# Decoupling the two spins with squares of Cholesky vectors: 4 electrons in 3 orbitals of diazomethane

Diazomethane (CH₂N₂, SMILES C=[N+]=[N-], with its heavy atoms numbered from the left). Bond lengths in Å: C–N2 1.25; N2–N3 1.13. We keep 4 electrons in 3 localized RHF/6-31G* orbitals, and freeze the other 18. Filled in the mean field: 1 = σ(C–N2), 2 = π(N2–N3). Empty: 3 = σ*(C–N2). The exchange integrals (pq|pq) listed below are rounded up, to keep the repulsion positive.

H = Σ h_pq E_pq + ½ Σ (pq|rs) (E_pq E_rs − δ_qr E_ps), where E_pq = a†_p↑ a_q↑ + a†_p↓ a_q↓. It is defined by these rounded integrals, in units of 10 millihartree, with h_pq = h_qp and (pq|rs) = (qp|rs) = (rs|pq). Any others are zero.
h11 = −272, h22 = −183, h33 = −112, h13 = 20
(11|11) = 85, (11|22) = 37, (11|33) = 73, (22|22) = 58, (22|33) = 34, (33|33) = 72
(12|12) = 1, (13|13) = 16, (23|23) = 1
(11|13) = −8, (22|13) = −6, (33|13) = −2

Proved bounds are rounded outwards, and the gaps between them come from the printed numbers. Means, estimates and other approximate numbers below are rounded one at a time, so a list of them can miss its exact total in the last digit, and one that shows as zero may just be small. The bounds and gains that are used to compare choices come from unrounded coefficients, so a proof with rounded ones can differ from them. Choices that are combined are tuned again together, so their gains do not simply add.

The aim is to bound the lowest energy E of 4 electrons from below. Every level has a state with two electrons of each spin. One spin then has 3 states, against 9 for both together. So the plan is to pay for the repulsion between opposite spins with squares, and to solve what is left for each spin exactly.

## A trial state

H is small enough to diagonalize numerically, so we use the ground state and its energy to choose a short trial state, allowing up to seven configurations and 26 determinants in all. For an upper bound, mix these configurations, where |220⟩ means a†_1↑ a†_1↓ a†_2↑ a†_2↓ acting on the vacuum, and so on:
φ1 = |220⟩
φ2 = |022⟩
The determinant |220⟩ has the energy −2·272 − 2·183 + 85 + 58 + 4·37 − 2·1 = −621. By the Slater–Condon rules, the lower triangle of ⟨φi|H + 621|φj⟩ is
φ1: 0
φ2: 16, 295
Take ψ = 20 φ1 − φ2. Then ⟨ψ|H + 621|ψ⟩ = −345 and ⟨ψ|ψ⟩ = 401, so E ≤ −621 − 345/401 ≤ −621.86.

## The repulsion between the spins

For one spin, let δn1 be the occupation of orbital 1 less its value in φ1, let T12 = a†_1 a_2 + a†_2 a_1, and so on, and let X_pq be δn_p for p = q and T_pq for p < q. Then
H = −217 + H↑ + H↓ + C, with C = Σ (pq|rs) X_pq↑ X_rs↓.
Here H↑ has all the terms that act only on up electrons, along with the mean field of the down electrons in φ1, and likewise H↓. Eliminate δn3, since the δn add up to zero, and factorize C by Cholesky's method, each time taking the largest remaining diagonal element among the T that excite φ1. With the vectors rounded, and their weights lowered to keep the rest positive,
C = 15.9 L1↑ L1↓ + 0.9 L2↑ L2↓ + C′
L1 = T13 − 0.38 δn1 − 0.25 δn2
L2 = T23
Exact elimination shows that the matrix of C′ is positive too, so C′ is a sum of more such terms.

## The plain squares

The square (L↑ + L↓)² shows that L↑ L↓ ≥ −½ L↑² − ½ L↓². Using this for every term cancels the repulsion within each spin too, and leaves each spin the one-electron operator
F = −210.5 − 79 δn1 − 23 δn2 + 57.5 δn3 − 3 T13
Its lowest eigenvalue, rounded down and checked in exact arithmetic, gives Onsager's bound, E ≥ −217 − 2·210.57 = −638.14, which is about 16.28 below the upper bound. In φ1, each T_ia from a filled to an empty orbital has ⟨T_ia²⟩ = 1, so these squares have the mean Σ (ia|ia) = 16 + 1 = 17.

## Squares that nearly vanish

Let A be the anti-Hermitian partner of L, with a†_i a_a − a†_a a_i in place of each such T_ia, and no other terms. Then L + A annihilates φ1. For any w > 0 and any y,
w |L↑ + y A↑ + L↓/4w|² = ½ L↑ L↓ + w |L↑ + y A↑|² + L↓²/16w,
where |B|² = B†B, and the same square with the spins exchanged pays for the other half. The plain square has w = ¼ and y = 0. With y near 1, a larger w lowers φ1 less, but lowers the state that L excites more. Suppose that L has the weight K, and that the state excited by its first T lies Δ above φ1 in F. If nothing else mattered, the best values would be w = √(Δ² + K²)/4K and y = Δ/√(Δ² + K²), and would raise the bound by K + Δ − √(Δ² + K²).

That estimate takes each vector alone, and ignores all other states and terms. The last column is what each really adds to those above it, with every w and y tuned (computed, not proved).

| vector | K | Δ | estimated w | estimated gain | computed gain |
| --- | --- | --- | --- | --- | --- |
| L1 | 15.9 | 136.5 | 2.2 | 14.98 | 15.06 |
| L2 | 0.9 | 80.5 | 22.4 | 0.89 | 0.89 |

Treat L1 and L2, and keep the plain squares for the rest. Each spin is then left with the matrix F − Σ K (w |L + y A|² + L²/16w − ½ L²). Rounding can spoil the best w and y, so for a proof we tune them three times, with different safety margins, and keep the best rounded set.
Tuning gives (w, y) = (2, 1.01) for L1 and (w, y) = (19.7, 1) for L2. With one spin's occupations written in a row, the diagonal elements of its matrix are then about
110: −202.6, 101: −202.0, 011: −198.5
Its lowest eigenvector has a weight of about 1.00 on the mean field, and its lowest eigenvalue is at least −202.61. So E ≥ −217 − 2·202.61 = −622.22.

The lower bound is at most 0.36 below the upper bound. Evaluating each nonnegative part in ψ shows where that slack lies.

| part | slack |
| --- | --- |
| the squares for L1 | 0.08 |
| the squares for L2 | 0.01 |
| the plain squares for the rest of C | 0.24 |
| each spin's matrix, above its lowest eigenvalue | 0.03 |

We also tried measuring each X in the squares from a new centre, found by a numerical search. The centres all round to zero, so the proof stays as it is.

## Result

So −622.22 ≤ E ≤ −621.86 is proved for this Hamiltonian. The window is 0.36 wide (about 3.6 millihartree), against the 0.86 by which the upper bound lies below the mean-field determinant. Diagonalizing in floating point gives E ≈ −621.87, which isn't part of the proof.

# The same method for 6 electrons in 6 orbitals of glycolonitrile with its C2–C3 bond stretched to 3.50 Å

Glycolonitrile (C₂H₃NO, SMILES OCC#N, with its heavy atoms numbered from the left), with its C2–C3 bond stretched from 1.45 to 3.50 Å. Bond lengths in Å: C3–N 1.14. We keep 6 electrons in 6 localized RHF/6-31G orbitals, and freeze the other 24. Filled in the mean field: 1 = sp(C3), 2 = π(C3–N), 3 = π′(C3–N). Empty: 4 = p(C2), 5 = π*(C3–N), 6 = π*′(C3–N). The exchange integrals (pq|pq) listed below are rounded up, to keep the repulsion positive.

H = Σ h_pq E_pq + ½ Σ (pq|rs) (E_pq E_rs − δ_qr E_ps), where E_pq = a†_p↑ a_q↑ + a†_p↓ a_q↓. It is defined by these rounded integrals, in millihartree, with h_pq = h_qp and (pq|rs) = (qp|rs) = (rs|pq). Any others are zero.
h11 = −2298, h22 = −2506, h33 = −2506, h44 = −1135, h55 = −2199, h66 = −2199, h12 = −1, h13 = 1, h14 = 404, h24 = −2, h25 = −52, h34 = 2, h36 = −52
(11|11) = 524, (11|22) = 356, (11|33) = 356, (11|44) = 266, (11|55) = 414, (11|66) = 415, (22|22) = 518, (22|33) = 477, (22|44) = 167, (22|55) = 520, (22|66) = 482, (33|33) = 519, (33|44) = 167, (33|55) = 482, (33|66) = 520, (44|44) = 508, (44|55) = 183, (44|66) = 183, (55|55) = 553, (55|66) = 510, (66|66) = 553
(12|12) = 27, (13|13) = 27, (14|14) = 75, (15|15) = 51, (16|16) = 51, (23|23) = 21, (24|24) = 3, (25|25) = 155, (26|26) = 16, (34|34) = 3, (35|35) = 16, (36|36) = 155, (45|45) = 7, (46|46) = 7, (56|56) = 22
(11|14) = −106, (11|25) = 108, (11|36) = 108, (22|12) = 1, (22|14) = −79, (22|24) = 1, (22|25) = −48, (22|36) = −42, (33|14) = −79, (33|24) = 1, (33|25) = −42, (33|36) = −48, (44|12) = −1, (44|14) = 81, (44|15) = −1, (44|24) = −1, (44|25) = 30, (44|34) = 1, (44|36) = 30, (55|12) = 1, (55|14) = −97, (55|15) = 1, (55|25) = −14, (55|36) = −15, (66|12) = 1, (66|14) = −97, (66|25) = −15, (66|36) = −14
(12|15) = 35, (12|24) = −8, (12|45) = −12, (13|16) = 35, (13|34) = −8, (13|46) = −12, (14|25) = −31, (14|36) = −31, (15|24) = −11, (15|25) = 1, (15|45) = −17, (16|34) = −11, (16|46) = −17, (23|26) = −3, (23|35) = −3, (23|56) = 19, (24|45) = 4, (25|36) = 124, (26|35) = 15, (34|46) = 4

The aim is to bound the lowest energy E of 6 electrons from below. Every level has a state with three electrons of each spin. One spin then has 20 states, against 400 for both together.

## A trial state

H is small enough to diagonalize numerically, so we use the ground state and its energy to choose a short trial state, allowing up to seven configurations and 26 determinants in all. For an upper bound, mix these configurations, where |2↑↓0↑↓⟩ means a†_1↑ a†_1↓ a†_2↑ a†_3↓ a†_5↑ a†_6↓ acting on the vacuum, and so on:
φ1 = |222000⟩
φ2 = |2↑↑0↓↓⟩ + |2↑↓0↑↓⟩ − 2|2↑↓0↓↑⟩ − 2|2↓↑0↑↓⟩ + |2↓↑0↓↑⟩ + |2↓↓0↑↑⟩
φ3 = |202020⟩
φ4 = |220002⟩
φ5 = |022200⟩
φ6 = |200022⟩
φ7 = |↑2↓↑0↓⟩ − |↑2↓↓0↑⟩ − |↓2↑↑0↓⟩ + |↓2↑↓0↑⟩
The determinant |222000⟩ has the energy −2·2298 − 2·2506 − 2·2506 + 524 + 518 + 519 + 4·356 + 4·356 + 4·477 − 2·27 − 2·27 − 2·21 = −8453. By the Slater–Condon rules, the lower triangle of ⟨φi|H + 8453|φj⟩ is
φ1: 0
φ2: −744, 12390
φ3: 155, −630, 863
φ4: 155, −630, 0, 866
φ5: 75, 0, 0, 0, 894
φ6: 0, −744, 155, 155, 0, 1799
φ7: 84, −114, 0, 14, 14, 0, 2068
Take ψ = 200 φ1 + 9 φ2 − 28 φ3 − 28 φ4 − 15 φ5 + 8 φ6 − 6 φ7. Then ⟨ψ|H + 8453|ψ⟩ = −3643580 and ⟨ψ|ψ⟩ = 42973, so E ≤ −8453 − 3643580/42973 ≤ −8537.7.

## The repulsion between the spins

For one spin, let δn1 be the occupation of orbital 1 less its value in φ1, let T12 = a†_1 a_2 + a†_2 a_1, and so on, and let X_pq be δn_p for p = q and T_pq for p < q. Then
H = −3939 + H↑ + H↓ + C, with C = Σ (pq|rs) X_pq↑ X_rs↓.
Eliminate δn6, since the δn add up to zero, and factorize C by Cholesky's method, each time taking the largest remaining diagonal element among the T that excite φ1. Stop at a limit of seven vectors. With the vectors rounded, and their weights lowered to keep the rest positive,
C = 154 L1↑ L1↓ + 68 L2↑ L2↓ + 55 L3↑ L3↓ + 50 L4↑ L4↓ + 50 L5↑ L5↓ + 15 L6↑ L6↓ + 2 L7↑ L7↓ + C′
L1 = T25 + 0.79 δn1 − 0.21 δn2 − 0.17 δn3 + 0.29 δn4 + 0.01 δn5 − 0.2 T14 + 0.01 T15 + 0.8 T36
L2 = T14 + 0.22 δn1 + 0.17 δn2 + 0.19 δn3 + 2.72 δn4 − 0.09 T36
L3 = T36 + 0.47 δn1 − 0.02 δn2 − 0.21 δn3 + 0.45 δn4 − 0.04 δn5 − 0.02 T15 + 0.01 T25
L4 = T16 + 0.69 T13 − 0.22 T34 − 0.33 T46
L5 = T15 − 0.01 δn1 + 0.01 δn2 − 0.02 δn4 + 0.02 δn5 + 0.69 T12 + 0.01 T14 − 0.22 T24 − 0.01 T25 − 0.33 T45
L6 = T26 − 0.19 T23 + 0.94 T35
L7 = T35 − 0.12 T23 + 0.33 T26
Exact elimination shows that the matrix of C′ is positive too, so C′ is a sum of more such terms.

## The plain squares

The square (L↑ + L↓)² shows that L↑ L↓ ≥ −½ L↑² − ½ L↓². Using this for every term cancels the repulsion within each spin too, and leaves each spin the one-electron operator
F = −2519.5 − 203.5 δn1 − 174 δn2 − 172.5 δn3 − 236.5 δn4 + 231 δn5 + 233 δn6 + T13 − 86.5 T14 − 0.5 T15 + 2 T24 − 3 T25 + 1.5 T34 − 3 T36
Its lowest eigenvalue, rounded down and checked in exact arithmetic, gives Onsager's bound, E ≥ −3939 − 2·2624.2 = −9187.4, which is about 649.7 below the upper bound. In φ1, each T_ia from a filled to an empty orbital has ⟨T_ia²⟩ = 1, so these squares have the mean Σ (ia|ia) = 75 + 51 + 51 + 3 + 155 + 16 + 3 + 16 + 155 = 525.

## Squares that nearly vanish

The last column is what each really adds to those above it, with every w and y tuned (computed, not proved).

| vector | K | Δ | estimated w | estimated gain | computed gain |
| --- | --- | --- | --- | --- | --- |
| L1 | 154 | 405 | 0.7 | 125.7 | 145.4 |
| L2 | 68 | −33 | no room | no room | 2.3 |
| L3 | 55 | 405.5 | 1.9 | 51.3 | 34.5 |
| L4 | 50 | 436.5 | 2.2 | 47.1 | 19.7 |
| L5 | 50 | 434.5 | 2.2 | 47.1 | 10.2 |
| L6 | 15 | 407 | 6.8 | 14.7 | 26.8 |
| L7 | 2 | 403.5 | 50.4 | 2.0 | 1.4 |

Treat L1, L3, L4 and L6, and keep the plain squares for the rest.
Tuning gives (w, y) = (0.43, 0.81) for L1, (w, y) = (0.36, 0.91) for L3, (w, y) = (0.36, 0.88) for L4 and (w, y) = (1.31, 1.12) for L6. With one spin's occupations written in a row, the lowest diagonal elements of its matrix are then about
111000: −2385, 110100: −2516, 101100: −2513, 011100: −2447, 100110: −2406, 100101: −2425, 010101: −2311, 001101: −2277
Its lowest eigenvector has a weight of about 0.27 on the mean field, and its lowest eigenvalue is at least −2516.3. So E ≥ −3939 − 2·2516.3 = −8971.6.

The lower bound is at most 433.9 below the upper bound.

| part | slack |
| --- | --- |
| the squares for L1 | 8.6 |
| the squares for L3 | 9.6 |
| the squares for L4 | 17.7 |
| the squares for L6 | 1.3 |
| the plain squares for the rest of C | 127.4 |
| each spin's matrix, above its lowest eigenvalue | 269.3 |

## Recentring

Each spin can now move away from the mean field without paying for the repulsion between the two spins' displacements. To make it pay, measure each X from a new centre x. Then
C = Σ (pq|rs) [(X↑ − x)_pq (X↓ − x)_rs + x_pq (X↑ + X↓ − x)_rs].
Treat the first term as before, with the same A, and give each spin its own linear term and half of the constant. The best centres are the means of the X in the lowest state, or mixture of states, that results.

In the present eigenvector, the largest means are about −0.66 for δn1, 0.69 for δn4 and 0.89 for T14. With every vector treated, and the centres tuned to suit, going back to the plain square would lose about 57.6 for L2, 38.8 for L5 and 1.7 for L7 (computed, not proved). So treat L2 and L5 too. For that choice, a numerical search leads to the centres −0.16 for δn1, −0.04 for δn2, −0.06 for δn3, 0.18 for δn4, 0.04 for δn5, 0.04 for δn6, −0.01 for T12, −0.04 for T13, 0.01 for T16, −0.01 for T23, −0.1 for T24, 0.04 for T25, −0.14 for T34, 0.03 for T36, −0.01 for T45 and −0.02 for T46.
Tuning gives (w, y) = (0.46, 0.7) for L1, (w, y) = (0.3, 0.61) for L2, (w, y) = (0.55, 0.89) for L3, (w, y) = (0.58, 0.98) for L4, (w, y) = (0.62, 0.99) for L5 and (w, y) = (1.32, 1.16) for L6. With one spin's occupations written in a row, the lowest diagonal elements of its matrix are then about
111000: −2360, 110100: −2345, 101100: −2343, 011100: −2350, 001110: −2259, 100101: −2299, 010101: −2287, 000111: −2345
Its lowest eigenvector has a weight of about 0.92 on the mean field, and its lowest eigenvalue is at least −2360.2. So E ≥ −3939 − 2·2360.2 = −8659.4.

The lower bound is at most 121.7 below the upper bound.

| part | slack |
| --- | --- |
| the squares for L1 | 11.2 |
| the squares for L2 | 55.7 |
| the squares for L3 | 5.8 |
| the squares for L4 | 11.0 |
| the squares for L5 | 11.6 |
| the squares for L6 | 1.6 |
| the plain squares for the rest of C | 14.7 |
| each spin's matrix, above its lowest eigenvalue | 10.0 |
| rounding of the total and of the rows above | 0.1 |

## Result

So −8659.4 ≤ E ≤ −8537.7 is proved for this Hamiltonian. The window is 121.7 millihartree wide, against the 84.7 by which the upper bound lies below the mean-field determinant. Diagonalizing in floating point gives E ≈ −8554.0, which isn't part of the proof.